The lowest energy per electron in the attractive Hubbard model on the trimerized chain

Spin-½ electrons move on an infinite one-dimensional lattice with sites A, B and C in each cell. Each cell's bonds, with the far end's cell offset in brackets, are of two types:
  α (in trimers): A–B, B–C, with t = 1
  β (between trimers): C–A(1), with t = 0.3
Each site has two bonds.

  H = −Σ_bonds t T_ij + Σ_sites U d_i,

with T_ij = Σ_σ (c†_iσ c_jσ + h.c.), n_i = n_i↑ + n_i↓ and d_i = n_i↑ n_i↓. Here U = −8. What is the least x = x_c for which H + xN ≥ 0 at every electron number N? Then −x_c is the infimum of the energy per electron.

Bounds are rounded outwards (lower ones down, upper ones up), and Lanczos's values of Δ up. Percentages come from the printed bounds.

A lower bound on x_c. A pair of energy Δ shows that x_c ≥ −Δ/2. At wave number k the one-electron levels solve ε³ − 2.09ε + 0.6 cos k = 0. Apply c†_A↑ c†_A↓ + 2 c†_B↑ c†_B↓ + c†_C↑ c†_C↓, summed over the cells R with phase exp(ikR) at k = 0, to the empty lattice. Lanczos's recursion from this state has the diagonal elements −8, 0, −32/1879, ≈−1.1867, ≈−3.4840 and squared couplings 6.12, 1879/850, ≈0.97737, ≈12.836. Numbers marked ≈ are rounded from exact fractions, which the later steps use. Two vectors give Δ = −4 − √(16 + 6.12) ≤ −8.7031, and further ones −8.7226, −8.7229 and −8.7231.
A larger basis has every configuration, up to translation, that H reaches in a few steps from a pair within one site. With 75 of them, the lowest Δ is about −8.723 at k = 0, −8.722 at π/6, −8.720 at π/3, −8.716 at π/2, −8.712 at 2π/3, −8.710 at 5π/6 and −8.709 at π. At k = 0 the proved bounds are:
steps | configurations | x_c is at least
1 | 9 | 4.3518
2 | 15 | 4.3615
3 | 21 | 4.3616
Going on to 75 configurations adds nothing at this precision.
One electron at k = 0 has energy at most −1.5721, so x_c ≥ 1.5721, which is no better.

An upper bound. Spread the terms of one cell of H + xN over equivalent places in a cluster operator h, or in several (I, II, …). The whole is then a positive sum of symmetric copies of these, so if the empty state is lowest in each, it is an exact ground state. The table has the least x for which this was proved, with each type of term's total shared equally and with the shares optimized. In equal sharing, each of several clusters counts once for every symmetric copy that it has per cell. The equivalent sites are A ~ C. Sites are named by position, so B1 is site B of cell 1.
row | sites | bonds | equal weights | optimized | excess over 4.3616 | seconds
(a) | A0 B0; C0 A1 | 1α; 1β | 4.829 | 4.542 | 4.1% | <0.1
(b) | B0 C0 A1 | 1α 1β | 4.835 | 4.459 | 2.2% | <0.1
(c) | B0 C0 A1 B1 | 2α 1β | 4.458 | 4.458 | 2.2% | <0.1
(d) | A0 B0 C0 A1 B1 | 3α 1β | 4.486 | 4.363 | 0.032% | 0.3
(e) | A0 B0 C0 A1 B1 C1 | 4α 1β | 4.374 | 4.362 | 0.0092% | 0.3
(f) | B0 C0 A1 B1 C1 A2 B2 | 4α 2β | 4.548 | 4.362 | 0.0092% | 2

Row (a), with sites numbered from 1 as listed, has bonds α 12 in I and β 12 in II. At x = 4.55, take
  h on I = −2 T_12 − 13.62 d_1 − 8 d_2 + 7.651 n_1 + 4.55 n_2.
  h on II = −0.3 T_12 − 2.38(d_1 + d_2)/2 + 1.449(n_1 + n_2)/2.
With 1, 2, … electrons the lowest levels are all positive: about 3.57, 0.02, 5.13, 2.78 on I; 0.42, 0.009, 0.68, 0.52 on II. So x_c ≤ 4.55. The table's 4.542 has a separate certificate, not shown, with less rounded coefficients.

Row (b) has bonds α 12, β 23. At x = 4.46, take
  h = −2 T_12 − 0.3 T_23 − 16.027 d_2 + 0.027 d_3 − 8 d_1 + 8.908 n_2 + 0.012 n_3 + 4.46 n_1.
The levels are all positive: about 0.0008, 0.002, 0.01, 0.05, 2.71, 2.76. So x_c ≤ 4.46. The table's 4.459 has a separate certificate.

Row (d) has bonds α 12 23 45, β 34. At x = 4.37, take
  h = −0.494 T_12 − 1.308 T_23 − 0.198 T_45 − 0.3 T_34 − 0.021 d_1 − 12.876 d_3 − 3.103 d_4 − 8.025 d_2 + 0.025 d_5 + 0.183 n_1 + 6.909 n_3 + 1.648 n_4 + 4.342 n_2 + 0.028 n_5.
The levels are all positive: about 0.004, 0.008, 0.01, 0.02, 0.19, 0.27, 0.53, 0.72, 1.99, 2.22. So x_c ≤ 4.37. The table's 4.363 has a separate certificate.

Rows (e) and (f) tie for best, and equal weights reach only 4.374. Result: 4.3616 ≤ x_c ≤ 4.362. So no larger complex can lie more than 0.0004 per electron below the best of the trial states. The upper bound comes from row (e), by a separate certificate that is not shown.